Stark shift of propionyl bromide at 15 kV/cm

Treat propionyl bromide (SMILES CCC(=O)Br), with the dihedral O–C–C–C near 0°, as a rigid rotor with principal axes a, b and c, ignoring nuclear spin and any torsion or inversion (whose tunnelling can average away a component of a real dipole). Its calculated dipole (B3LYP/def2-SVPD) is 2.09 D along the a axis and 2.21 D along the b axis. With no angular momentum about the field, a state is a function of the field's direction n = (x, y, z) in the frame (a, b, c). In GHz, with its rounded rotational constants, a coupling of 0.5034 per D·kV/cm and L = −i n×∇ on the unit sphere,

H = 8.37 L_x² + 1.53 L_y² + 1.31 L_z² − 15.8x − 16.7y.

Bound its lowest eigenvalue E, and how well 15 kV/cm orients the dipole. All claims are about this model, not about experiment.

Bounds, including derived ones and any figure marked "at least", are rounded outwards (lower ones down, upper ones up), and the field term's minimum is rounded down. Gaps and percentages come from the printed bounds.

The field term alone gives E ≥ −22.9898. To use the kinetic energy, take Barta's bound E ≥ min Hψ/ψ with ψ = exp(k·n). The linear part of this local energy is (2.84k_x − 15.8)x + (9.68k_y − 16.7)y, when k_z = 0, and the rest is −8.37(n×k)_x² − 1.53(n×k)_y² − 1.31(n×k)_z². Cancelling the linear part, with k ≈ (5.56, 1.73, 0), proves E ≥ −72.3, worse than before. The better choice k = (1.4, 0.85, 0) has

Hψ/ψ ≈ −11.824x − 8.472y − 0.946x² + 3.118xy − 2.568y² − 9.046z².

Add 9.05(x² + y² + z² − 1), which is zero, and complete the squares:

8.104(x + 0.1924y − 0.7296)² + 6.183(y − 0.5012)² + 0.003875z² − 14.916.

Done in exact fractions, this gives E ≥ −14.92.

From above, k = (1.9, 1.1, 0) has |⟨n⟩| = coth 2|k| − 1/(2|k|) = 0.7725633, with |k| = 2.195450, and energy (0.7725633/2.195450)(1.42·1.9² + 4.84·1.1² − 15.8·1.9 − 16.7·1.1). Hence E ≤ −13.163.

For a convergent ladder, keep the spherical harmonics up to J, and within the rest replace the field term by its minimum, about −22.9898. That lowers H and leaves only shell J + 1 coupled; higher shells lie above 1.31(J + 2)(J + 3) − 22.9898. At J = 0 the coupled levels solve E = −15.8²/[3(−20.15 − E)] − 16.7²/[3(−13.31 − E)], the rest of shell 1 lies at −13.09, and the bound is the least of all these.

J | lower | Ritz (upper) | gap/|E| | time
0 | −26 | 0 | 196% | 5 ms
1 | −19.6 | −10.7 | 67% | 5 ms
2 | −13.88 | −12.92 | 7.2% | 5 ms
3 | −13.281 | −13.237 | 0.33% | 8 ms
4 | −13.2606 | −13.2591 | 0.011% | 9 ms
5 | −13.260068 | −13.260035 | 0.00025% | 9 ms
6 | −13.260059 | −13.260058 | 7.5×10⁻⁶% | 10 ms

So the exponentials miss E by 13% from below and 0.73% from above, and the ladder passes them at J = 2 and J = 3. Second-order perturbation theory, −(15.8²/2.84 + 16.7²/9.68)/3 = −38.9, is too low by at least 25. Harmonic libration about the field, with quanta 7.761 and 15.37, gives half their sum less 22.9898, or −11.42, too high by at least 1.8. Taken alone, the dipole along a gives [−9.8349, −9.8348] and the dipole along b gives [−6.7914, −6.7913]; their sum is too low by at least 3.3.

E is concave in the field, and its slope against the relative field is −√(15.8² + 16.7²)⟨cos⟩, for the angle between dipole and field. At 14.85 and 15.15 kV/cm it is at least −13.08895 and −13.43147, against at most −13.26005 midway. So (−13.08895 + 13.26005)/0.01 ≤ √(15.8² + 16.7²)⟨cos⟩ ≤ (−13.26005 + 13.43147)/0.01, and for propionyl bromide ⟨cos⟩ lies in [0.7442, 0.7457]. The last Ritz state has ⟨n⟩ = (0.661, 0.401, 0), uncertified, for a dipole along (0.687, 0.726, 0). The next eigenvalue of this H, 2.84 above E without a field, lies in [−4.506895, −4.506874] by the last row's matrices, which is 8.75316 to 8.75319 above it.

Gaps and ratios use the printed bounds unless stated. Intermediate decimals and uncertified values are each rounded from full precision. The comparisons with E use the table's best bounds, which are tighter than the worked exponentials'.